A lower bound worked in full for trans-1,2-disilylethylene (H₃SiCHCHSiH₃) with Si1–C1 at 3.2 Å, (4e, 4o)

The model geometry is C2h, with these bond lengths in Å: Si1–C1, Si2–C2 1.88; C1–C2 1.33; C1–H1, C2–H5 1.09; Si1–H2, Si1–H4, Si2–H7, Si2–H8 1.47; Si1–H3, Si2–H6 1.46. Angles: C2–C1–Si1 126°, H1–C1–Si1 117°, H3–Si1–C1 110°, H2–Si1–C1 109°. Dihedrals: H2–Si1–C1–C2 120°, Si2–C2–C1–Si1 180°, C2–C1–Si1–H3 0°, H5–C2–C1–Si1 0°, H1–C1–Si1–H3 180°. From there Si1–C1 is set to 3.2 Å, the pieces moving rigidly. H is the Coulomb Hamiltonian of 4 electrons in the 4 natural orbitals of a ¹A′ CASSCF/6-31G solution, with 22 inner orbitals (18 a′, 4 a″) kept full.

Orbitals (Cs labels; main atomic weights):
1 (a″): π(C1–C2); C2 2p 50%, C1 2p 48%
2 (a′): σ(Si1–C1); Si1 3p 40%, C1 2p 39%
3 (a′): σ*(Si1–C1); Si1 3p 42%, C1 2p 34%
4 (a″): π*(C1–C2); C1 2p 52%, C2 2p 47%

With E_pq = Σ_σ a†_pσ a_qσ, and leaving out the constant energy of the nuclei and inner orbitals, H = Σ h_pq E_pq + ½ Σ (pq|rs)(E_pq E_rs − δ_qr E_ps). The integrals below, rounded to whole millihartrees (mEh), define this finite model, whose lower bounds say nothing about the continuum. Those not related to them by permutation symmetry are zero.
h₁₁ = −1389, h₂₂ = −1249, h₃₃ = −1114, h₄₄ = −1137, h₁₄ = −132, h₂₃ = 286
(11|11) = 447, (22|22) = 374, (33|33) = 375, (44|44) = 480, (11|22) = 284, (11|33) = 284, (11|44) = 454, (22|33) = 367, (22|44) = 302, (33|44) = 304
(12|12) = 11, (13|13) = 10, (14|14) = 138, (23|23) = 142, (24|24) = 15, (34|34) = 16
(11|14) = 2, (11|23) = −117, (12|13) = −10, (12|24) = 12, (12|34) = −12, (13|24) = −11, (13|34) = 12, (14|22) = 73, (14|23) = −47, (14|33) = 74, (14|44) = 17, (22|23) = −58, (23|33) = −52, (23|44) = −131, (24|34) = −15

Enclose its lowest singlet energy E by a trial state and a certificate short enough to check.

Energy bounds are rounded outwards (lower ones down, upper ones up), and floors on eigenvalues and the certificate's constant are rounded down. Gaps come from the printed energies.

The determinant Φ with occupations |2200⟩ has E₀ = 2h₁₁ + 2h₂₂ + (11|11) + (22|22) + 4(11|22) − 2(12|12) = −3341. These orthogonal functions have its spin:
E₃₂²Φ/2, with coupling to Φ (23|23) = 142, lies −2h₂₂ + 2h₃₃ − (22|22) + (33|33) − 4(11|22) + 4(11|33) + 2(12|12) − 2(13|13) = 273 above it
E₄₁²Φ/2, with coupling to Φ (14|14) = 138, lies −2h₁₁ + 2h₄₄ − (11|11) + (44|44) − 4(11|22) + 4(22|44) + 2(12|12) − 2(24|24) = 601 above it
E₃₁²E₄₂²Φ/4, with coupling to Φ 0
E₃₂E₄₁Φ, with squared norm 4 and coupling to Φ −2(13|24) + 4(14|23) = −166
On Φ and these, H − E₀ has the lower triangle [0; 142, 273; 138, 0, 601; 0, 138, 142, 878; −166, −164, −164, −166, 2804]. The coefficients 1, −0.41, −0.21, 0.09, 0.02 give E ≤ −3341 − 112.4936/1.2219 ≤ −3433.06. Full CI, which is numerically exact, gives E ≤ −3436.498, so the correlation energy E₀ − E is 95.498 mEh.

On 4 electrons, H is a sum over pairs of K = (h + h′)/3 + v, where h and h′ act on the pair's two electrons and v is their repulsion. A singlet has on average 3 singlet and 3 triplet pairs. Each costs at least K's lowest eigenvalue for its spin (the D condition). The normalized pair 11 has 2×(−1389)/3 + 447 = −479.0, and 12 has (−1389 − 1249)/3 + 284 ± 11. Here are K's blocks, as rounded lower triangles, each with a floor on its eigenvalues that was proved by exact elimination.
Singlet 11, 14, 22, 23, 33, 44: [−479.0; −59.4, −250.0; 11.0, 17.0, −458.7; −14.1, −23.0, 52.8, −278.7; 10.0, 17.0, 142.0, 61.3, −367.7; 138.0, −38.2, 15.0, −21.2, 16.0, −278.0] ≥ −563.2
Singlet 12, 13, 24, 34: [−584.3; −31.7, −540.3; 41.0, −59.0, −478.3; −58.0, 42.0, −50.7, −430.3] ≥ −609.9
Triplet 12, 13, 24, 34: [−606.3; −11.7, −560.3; −17.0, 35.0, −508.3; 36.0, −18.0, −20.7, −462.3] ≥ −616.5
Triplet 14, 23: [−526.0; −1.0, −562.7] ≥ −562.8
So E ≥ −3×609.9 − 3×616.5 = −3679.2, a gap of 254% of the correlation energy.

Holes give the Q condition. The full shell has the Fock elements F₁₁ = −1389 + 447 + 2×284 − 11 + 2×284 − 10 + 2×454 − 138 = 943, F₂₂ = −1249 + 374 + 2×284 − 11 + 2×367 − 142 + 2×302 − 15 = 863, F₃₃ = −1114 + 375 + 2×284 − 10 + 2×367 − 142 + 2×304 − 16 = 1003, F₄₄ = −1137 + 480 + 2×454 − 138 + 2×302 − 15 + 2×304 − 16 = 1294, F₁₄ = 157 and F₂₃ = −295, and the energy tr(h + F) = −786. Its 4 holes have −F for h and the same repulsion, and form 3 singlet and 3 triplet pairs.
Singlet 11, 14, 22, 23, 33, 44: [−181.7; −71.2, −153.7; 11.0, 17.0, −201.3; −14.1, −23.0, 57.0, −113.0; 10.0, 17.0, 142.0, 65.5, −293.7; 138.0, −50.0, 15.0, −21.2, 16.0, −382.7] ≥ −455.3
Singlet 12, 13, 24, 34: [−307.0; −28.7, −354.7; 32.7, −59.0, −402.0; −58.0, 33.7, −47.7, −445.7] ≥ −483.1
Triplet 12, 13, 24, 34: [−329.0; −8.7, −374.7; −8.7, 35.0, −432.0; 36.0, −9.7, −17.7, −477.7] ≥ −490.1
Triplet 14, 23: [−429.7; −1.0, −397.0] ≥ −429.8
So E ≥ −786 − 3×483.1 − 3×490.1 = −3705.6, a gap of 282%.

Subtracting squares first does better. Let γ_pq = ⟨E_pq⟩ and Γ_pq,rs = Σ_στ ⟨a†_pσ a†_qτ a_sτ a_rσ⟩ = Γ_qp,sr = Γ_rs,pq in a real state, so that ⟨H⟩ = Σ h_pq γ_pq + ½ Σ (pr|qs) Γ_pq,rs. ‖B‖² is ⟨B†B⟩ summed over any spin components, P†_pq = a†_p↑a†_q↓ + a†_q↑a†_p↓ (one term if p = q), and σ_pq = a†_p σ a_q with Pauli's matrices.
s₁ = ‖P†₂₂ + 0.4P†₃₃ + 0.08P†₁₁‖² = 1.1664 − 0.0064γ₁₁ − γ₂₂ − 0.16γ₃₃ + 0.0032Γ₁₁,₁₁ + 0.5Γ₂₂,₂₂ + 0.08Γ₃₃,₃₃ + 0.08Γ₁₁,₂₂ + 0.032Γ₁₁,₃₃ + 0.4Γ₂₂,₃₃
s₂ = ‖P†₂₂ + 0.61P†₂₃ + 0.39P†₃₃‖² = 1.8963 − 1.3721γ₂₂ − 0.5242γ₃₃ − 1.6958γ₂₃ + 0.5Γ₂₂,₂₂ + 0.3721Γ₂₃,₂₃ + 0.3721Γ₂₃,₃₂ + 0.07605Γ₃₃,₃₃ + 1.22Γ₂₂,₂₃ + 0.39Γ₂₂,₃₃ + 0.4758Γ₂₃,₃₃
s₃ = ‖P†₁₁ − 0.52P†₁₄ + 0.21P†₄₄‖² = 1.5849 − 1.2704γ₁₁ − 0.3145γ₄₄ + 1.2584γ₁₄ + 0.5Γ₁₁,₁₁ + 0.2704Γ₁₄,₁₄ + 0.2704Γ₁₄,₄₁ + 0.02205Γ₄₄,₄₄ − 1.04Γ₁₁,₁₄ + 0.21Γ₁₁,₄₄ − 0.2184Γ₁₄,₄₄
s₄ = ‖E₁₄ + 0.25E₄₁ − 0.24E₂₃ − 0.21E₃₂‖² = 0.0625γ₁₁ + 0.0441γ₂₂ + 0.0576γ₃₃ + γ₄₄ + 1.0625Γ₁₄,₄₁ + 0.1017Γ₂₃,₃₂ + 0.5Γ₁₁,₄₄ − 0.54Γ₁₂,₄₃ − 0.585Γ₁₃,₄₂ + 0.1008Γ₂₂,₃₃
s₅ = ‖σ₂₂ − 0.29σ₁₄‖² = 3γ₂₂ + 0.2523γ₄₄ − 0.1682Γ₁₄,₁₄ − 0.0841Γ₁₄,₄₁ − 3Γ₂₂,₂₂ + 1.16Γ₁₂,₂₄ + 0.58Γ₁₂,₄₂
s₆ = ‖E₁₂ − 0.86E₁₃ − 0.41E₄₃ + 0.23E₄₂‖² = 1.0529γ₂₂ + 0.9077γ₃₃ − 1.9086γ₂₃ + Γ₁₂,₂₁ + 0.7396Γ₁₃,₃₁ + 0.0529Γ₂₄,₄₂ + 0.1681Γ₃₄,₄₃ + 0.46Γ₁₂,₂₄ − 1.72Γ₁₂,₃₁ − 0.3956Γ₁₂,₃₄ − 0.82Γ₁₃,₂₄ + 0.7052Γ₁₃,₃₄ − 0.1886Γ₂₄,₄₃
s₇ = ‖P†₂₂ + 0.4P†₃₃ + 0.19P†₁₄‖² = 1.2322 − 0.0361γ₁₁ − γ₂₂ − 0.16γ₃₃ − 0.0361γ₄₄ + 0.0361Γ₁₄,₁₄ + 0.0361Γ₁₄,₄₁ + 0.5Γ₂₂,₂₂ + 0.08Γ₃₃,₃₃ + 0.38Γ₁₄,₂₂ + 0.152Γ₁₄,₃₃ + 0.4Γ₂₂,₃₃
s₈ = ‖E₁₃ + 0.79E₁₂ − 0.25E₄₃ − 0.13E₄₂‖² = 0.641γ₂₂ + 1.0625γ₃₃ + 1.645γ₂₃ + 0.6241Γ₁₂,₂₁ + Γ₁₃,₃₁ + 0.0169Γ₂₄,₄₂ + 0.0625Γ₃₄,₄₃ − 0.2054Γ₁₂,₂₄ + 1.58Γ₁₂,₃₁ − 0.26Γ₁₂,₃₄ − 0.395Γ₁₃,₂₄ − 0.5Γ₁₃,₃₄ + 0.065Γ₂₄,₄₃

In ⟨H⟩ − 71s₁ − 57.3s₂ − 104s₃ − 144s₄ − 8.2s₅ − 14s₆ − 57s₇ − 6s₈, these coefficients change:
constant: −1.1664×71 − 1.8963×57.3 − 1.5849×104 − 1.2322×57 ≥ −426.54
γ₁₁: −1389 + 0.0064×71 + 1.2704×104 − 0.0625×144 + 0.0361×57 ≈ −1263.37
γ₂₂: −1249 + 71 + 1.3721×57.3 − 0.0441×144 − 3×8.2 − 1.0529×14 + 57 − 0.641×6 ≈ −1091.92
γ₃₃: −1114 + 0.16×71 + 0.5242×57.3 − 0.0576×144 − 0.9077×14 + 0.16×57 − 1.0625×6 ≈ −1090.86
γ₄₄: −1137 + 0.3145×104 − 144 − 0.2523×8.2 + 0.0361×57 ≈ −1248.3
γ₁₄: −264 − 1.2584×104 ≈ −394.87
γ₂₃: 572 + 1.6958×57.3 + 1.9086×14 − 1.645×6 ≈ 686.02
Γ₁₁,₁₁: 223.5 − 0.0032×71 − 0.5×104 ≈ 171.27
Γ₁₂,₂₁: 11 − 14 − 0.6241×6 ≈ −6.74
Γ₁₃,₃₁: 10 − 0.7396×14 − 6 ≈ −6.35
Γ₁₄,₁₄: 454 − 0.2704×104 + 0.1682×8.2 − 0.0361×57 ≈ 425.2
Γ₁₄,₄₁: 138 − 0.2704×104 − 1.0625×144 + 0.0841×8.2 − 0.0361×57 ≈ −44.49
Γ₂₂,₂₂: 187 − 0.5×71 − 0.5×57.3 + 3×8.2 − 0.5×57 = 118.95
Γ₂₃,₂₃: 367 − 0.3721×57.3 ≈ 345.68
Γ₂₃,₃₂: 142 − 0.3721×57.3 − 0.1017×144 ≈ 106.03
Γ₂₄,₄₂: 15 − 0.0529×14 − 0.0169×6 ≈ 14.16
Γ₃₃,₃₃: 187.5 − 0.08×71 − 0.07605×57.3 − 0.08×57 ≈ 172.9
Γ₃₄,₄₃: 16 − 0.1681×14 − 0.0625×6 ≈ 13.27
Γ₄₄,₄₄: 240 − 0.02205×104 ≈ 237.71
Γ₁₁,₁₄: 4 + 1.04×104 = 112.16
Γ₁₁,₂₂: 11 − 0.08×71 = 5.32
Γ₁₁,₃₃: 10 − 0.032×71 ≈ 7.73
Γ₁₁,₄₄: 138 − 0.21×104 − 0.5×144 = 44.16
Γ₁₂,₂₄: 24 − 1.16×8.2 − 0.46×14 + 0.2054×6 ≈ 9.28
Γ₁₂,₃₁: −20 + 1.72×14 − 1.58×6 = −5.4
Γ₁₂,₃₄: −22 + 0.3956×14 + 0.26×6 ≈ −14.9
Γ₁₂,₄₂: 146 − 0.58×8.2 ≈ 141.24
Γ₁₂,₄₃: −94 + 0.54×144 = −16.24
Γ₁₃,₂₄: −24 + 0.82×14 + 0.395×6 = −10.15
Γ₁₃,₃₄: 24 − 0.7052×14 + 0.5×6 ≈ 17.13
Γ₁₃,₄₂: −94 + 0.585×144 = −9.76
Γ₁₄,₂₂: 24 − 0.38×57 = 2.34
Γ₁₄,₃₃: 24 − 0.152×57 ≈ 15.34
Γ₁₄,₄₄: 34 + 0.2184×104 ≈ 56.71
Γ₂₂,₂₃: −116 − 1.22×57.3 ≈ −185.91
Γ₂₂,₃₃: 142 − 0.4×71 − 0.39×57.3 − 0.1008×144 − 0.4×57 ≈ 53.94
Γ₂₃,₃₃: −104 − 0.4758×57.3 ≈ −131.26
Γ₂₄,₄₃: −30 + 0.1886×14 − 0.065×6 ≈ −27.75
Sharing each, unrounded, among its equal moments gives new integrals, and a new K.
Singlet 11, 14, 22, 23, 33, 44: [−499.70; −13.76, −456.51; 5.32, 1.65, −490.04; −14.14, −23.00, 30.24, −275.88; 7.73, 10.84, 53.94, 68.88, −381.44; 44.16, −52.97, 15.00, −21.21, 16.00, −356.79] ≥ −512.83
Singlet 12, 13, 24, 34: [−507.84; −5.36, −507.10; 9.45, −9.96, −463.91; −15.57, 16.75, −30.54, −462.45] ≥ −512.85
Triplet 12, 13, 24, 34: [−494.35; 0.04, −494.39; −0.17, −0.20, −492.23; 0.67, 0.38, −2.79, −488.99] ≥ −494.47
Triplet 14, 23: [−367.53; −1.00, −487.95] ≥ −487.96
So E ≥ −426.54 − 3×512.85 − 3×494.47 = −3448.50, a gap of 13%, and with the short trial state −3448.50 ≤ E ≤ −3433.06.

What each square buys, with the weights optimized afresh each time:
square | E ≥ with those up to it | E ≥ with all but it
s₁ | −3586.5 | −3461.3
s₂ | −3572.2 | −3511.3
s₃ | −3542.1 | −3540.3
s₄ | −3488.3 | −3537.7
s₅ | −3468.7 | −3485.7
s₆ | −3458.7 | −3464.2
s₇ | −3453.9 | −3458.3
s₈ | −3447.9 | −3453.9

A semidefinite program over all squares of aa, a†a† and a†a (DQG) certifies −3439.78 (a gap of 3.4%, in 0.02 s). Adding T1 and T2′, the sums of two squares of cubic operators whose three-electron terms cancel, gives −3436.600 (a gap of 0.11%, in 0.04 s).